Bounds on ground-state correlations in the spinless t–V model on the triangular lattice at n = 3/4

Spinless fermions move on an infinite two-dimensional lattice. The bond vectors, in the lattice basis, are (1,0), (0,1), (1,1). Each site has six bonds.

  H = Σ_bonds [−t T_ij + V n_i n_j],

with T_ij = c†_i c_j + h.c. and n_i = c†_i c_i. Here t = 1 and V = 3. There are n = 3/4 fermions per site, and e is the ground-state energy per site. What can be proved about ⟨n(00) n(01)⟩ and ⟨T(00,01)⟩ and about other local means, in any ground state averaged over the translations and point symmetries of H? Sites are named by position, so 10 is the site at (1,0).

Bounds and proved ranges are rounded outwards (lower ends down, upper ends up), and a tiny safety margin can shift even round values. Percentages and ratios come from the printed numbers.

The state's expectation values (moments) have the given density, and obey four more kinds of constraint. Minimizing and maximizing a mean over all symmetric moments that do so is a semidefinite program, whose dual certifies the range.

Positivity: ⟨O†O⟩ ≥ 0 for every O on one bond, and for all linear combinations of the following. Operators are taken from windows: those of radius 0 to 4, counted in bonds, around the site 00 hold 1, 7, 19, 37 and 61 sites. The largest supplies c_i. That of radius 2 supplies n_i; c†_i c_j; c_i c_j; ñ_i c_j. Here a pair i, j is a bond; ñ_i = n_i − ½. Adjoints are included. Positivity is also imposed for all O on the sites 00 01 10 11 12 21 22. These involve 412 moments and give e ≥ 4.039.

Energy: a ground state lies below every trial state. Uncorrelated sites, filled at random, have energy 5.0625. A Hartree–Fock state in a tripled cell (densities that differ by up to 0.57 on equivalent sites) gives e ≤ 4.221. Separate strips holding 8/9 of the bonds, in matrix-product states of bond dimension 50, give e ≤ 4.241. So the moments' energy is held below 4.221.

Stationarity: ⟨[H, O]⟩ = 0 for every number-conserving O. A search among O of low degree gave two independent equations with no new moments, raising the bound to 4.041.

Stability: the state is a ground state of H − μN for some chemical potential μ, so ⟨O†[H − μN, O]⟩ ≥ 0. This is imposed for linear combinations of one-site operators from the window of radius 2. Since μ is unknown, they have to conserve N. For Hermitian O it is the sum rule ⟨[O, [H, O]]⟩ ≥ 0:
  O = n(00) gives 6⟨T(00,01)⟩ ≥ 0.

The table has the proved ranges as constraints are added, and then as some are weakened again.
constraints | ⟨n(00) n(01)⟩ | ⟨T(00,01)⟩ | seconds
single bonds and energy | 0.4999 to 0.5815 | 0.092 to 0.501 | <0.1
positivity and energy | 0.4999 to 0.5378 | 0.092 to 0.207 | 9
+ stationarity | 0.4999 to 0.5378 | 0.092 to 0.207 | 9
+ stability | 0.4999 to 0.5378 | 0.092 to 0.207 | 8
no energy ceiling | 0.4999 to 0.7501 | −0.001 to 0.207 | 7
no energy ceiling and no stability | 0.4999 to 0.7501 | −0.312 to 0.207 | 8
For ⟨n(00) n(01)⟩, stationarity leaves the range as it is. With no ceiling it is 6.6 times as wide. For ⟨T(00,01)⟩, stationarity leaves the range as it is. With no ceiling it is 1.8 times as wide, and there stability cuts 60% of the range.

With all constraints, the proved ranges are these, beside uncertified values.
mean | bonds apart | proved range | best trial state
⟨T(00,01)⟩ | 1 | 0.092 to 0.207 | 0.142
⟨T(01,10)⟩ | 2 | −0.239 to 0.095 | −0.067
⟨T(00,20)⟩ | 2 | −0.220 to 0.146 | −0.034
⟨n(00) n(01)⟩ | 1 | 0.4999 to 0.5378 | 0.5161
⟨n(01) n(10)⟩ | 2 | 0.508 to 0.706 | 0.633
⟨n(00) n(20)⟩ | 2 | 0.499 to 0.714 | 0.526

The energy itself is known to 21% of the 0.842 gained over the uncorrelated sites: 4.041 ≤ e ≤ 4.221.